Delsarte–Yudin and Cohn–Woo three-point bounds for 37 axes on ℝP⁷ with the frame potential (1 − r²)⁵

N = 37 undirected axes in ℝ⁸ act as classical particles. Two at an angle θ have the distance r = sin θ. The energy E sums (1 − r²)⁵ over all 666 pairs, and E₀ is its minimum.

Bounds are rounded outwards (lower ones down, upper ones up). The percentages that pairs and triples leave or close come from the printed bounds.

With t = cos²θ, a pair has f(t) = t⁵. The zonal polynomials of ℝP⁷ are P₁ = (8t − 1)/7, P₂ = (40t² − 20t + 1)/21, P₃ = (896t³ − 840t² + 180t − 5)/231, P₄ = (3840t⁴ − 5376t³ + 2240t² − 280t + 5)/429, … By the addition theorem, each structure factor S_k = 1 + (2/37) Σ_pairs P_k(t) is a sum of squares. For h = Σ c_k P_k,
E = 684.5 c₀ − 18.5 h(1) + Σ_pairs (f − h) + 18.5 Σ_(k≥1) c_k S_k,
so E₀ ≥ 684.5 c₀ − 18.5 h(1) if h ≤ f and c₁, c₂, … ≥ 0.

Where should h touch f? The uniform moments are ⟨t^j⟩ = 1/8, 3/80, 1/64, … If S₁ to S_m vanished, a particle's 36 partners would have Σ t^j = 37⟨t^j⟩ − 1 = 29/8, 31/80, −27/64, … up to j = m. Rule m, the Gauss or Radau quadrature for these sums, puts w partners at each root t of a polynomial. As f's derivatives are nonnegative, its Hermite interpolant there is an h ≤ f. Each has c_k ≥ 0, and proves E₀ ≥ 18.5 Σ w f. The last column is the rule's own 1 + Σ w P_(m+1)(t), which no real configuration can make negative. All entries are calculated from the unrounded t and w.
m | polynomial | t (w) | f(t) | lower bound | S_(m+1)
1 | 288t − 29 | 0.101 (36) | 1.035×10⁻⁵ | 0.00689 | −0.043
2 | t(290t − 31) | 0 (2.09), 0.107 (33.91) | 0, 1.396×10⁻⁵ | 0.00875 | 1.8
At m = 3, 40t² + 820t − 83 has a root outside (0, 1). Rule 2 has S₄ = 0.60, S₅ = 1.1, S₆ = 1.0, S₇ = 0.90, S₈ = 1.1, and nothing negative up to k = 14, so by duality those degrees add nothing.

For an explicit h of degree 2, round the nodes to 0, 0.1, 0.1 (doubled where h is tangent). Calculated unrounded and shown to 8 decimals, f's divided differences are
order 0: 0, 0.00001, 0.00001
order 1: 0.0001, 0.0005
order 2: 0.004
h = 0.0001t + 0.004t(t − 0.1)
= −0.0003t + 0.004t²
= 0.0001125 + 0.0014875 P₁ + 0.0021 P₂.
Here f − h = t(t − 0.1)² f⁽³⁾(ξ)/6 ≥ 0, h(1) = 0.0037 and E₀ ≥ 0.0085.

Could real particles follow rule 2? Call its shells A, B. The polynomials ℓ_a = Σ ℓ_ak P_k that are 1 on shell a and 0 on the others are −0.1694 − 8.1855 P₁, 1.1694 + 8.1855 P₁. Sums of their products would be uniform averages, so a pair in shell c, at t, would carry 37 Σ ℓ_ak ℓ_bk P_k(t)/n_k − ℓ_a(1)δ_bc − ℓ_b(1)δ_ac triangles with the other sides a and b, where n_k = 1, 35 counts harmonics. The table uses the unrounded t and ℓ.
ab on c | Gram determinant (best signs) | count
AA on A | 1 | 7.652
AB on A | 0.893 | −6.563
BB on A | 0.786 | 40.475
AA on B | 0.893 | −0.404
AB on B | 0.786 | 2.493
BB on B | 0.749 | 30.418
The count is negative for AB on A and AA on B.

For three distinct particles x, y, z let u = x·y, v = x·z, p = y·z − uv and q = (1 − u²)(1 − v²). The zonal polynomials of the azimuths about x become Q₀ = 1, Q₁ = p, Q₂ = (7p² − q)/6, Q₃ = (3p³ − pq)/2, Q₄ = (33p⁴ − 18p²q + q²)/16, Q₅ = (143p⁵ − 110p³q + 15pq²)/48, … Averaged over triples, for i, j of the parity of k, M_k[i, j] = 35⟨u^i v^j Q_k⟩ + ⟨u^(i+j) (1 − u²)^k⟩ is positive semidefinite, by the same addition theorem, and the Gram determinant requires q ≥ p². A semidefinite program adds this up to total degree D, and interval arithmetic verifies its bound (D = 24 lost precision and is left out).
D | moments | nearest shells t (w) with w > 0.06, uncertified | lower bound | seconds
8 | 14 | 0 (1.8), 0.06 (1.9), 0.11 (32.4) | 0.00916 | 0.2
12 | 33 | 0.01 (2.5), 0.11 (33.5) | 0.00972 | 0.3
16 | 63 | 0.001 (2.1), 0.1 (19.4), 0.12 (14.4) | 0.00988 | 1.5
20 | 107 | 0.0001 (2.1), 0.1 (19.5), 0.12 (14.4) | no gain | 5.9

The best of 1000 numerical descents has, numerically, 3 kinds of site (24 + 10 + 3). Its pairs lie at t = 0 (×33), 0.068 (×180), 0.108 (×240), 1/9 (×45), 0.124 (×60), 0.150 (×36), 0.153 (×72), where f = 0, 1.483×10⁻⁶, 1.474×10⁻⁵, 1.694×10⁻⁵, 2.884×10⁻⁵, 7.566×10⁻⁵, 8.442×10⁻⁵ (at the unrounded t). Its verified energy gives 0.00988 ≤ E₀ ≤ 0.01510. Pairs alone leave 42% of the upper bound. Triples close 6.5% of that at D = 8, 15.3% at D = 12, 17.8% at D = 16 and 17.8% at D = 20, leaving 35%.

At D = 12 the gain over pairs (uncertified) falls to 68% without M₀, 12% without M₁, 46% without M₂ and under 1% without M₃. It stays above 95% without any one of q ≥ p², M₄ and M₅. These tests don't cover the other constraints. At D = 16, S₁ to S₄ are 0.00040, 0.0087, 1.8, 0.61 in the relaxed optimum and 0.00040, 0.045, 1.7, 0.64 in the trial. On the trial, the certificate's slack comes from M₃ (54%), penalized triangles (44%) and smaller terms (2%). No pair's slack can exceed the gap, so interval bounds on it show that a ground state has every r ≥ 0.39.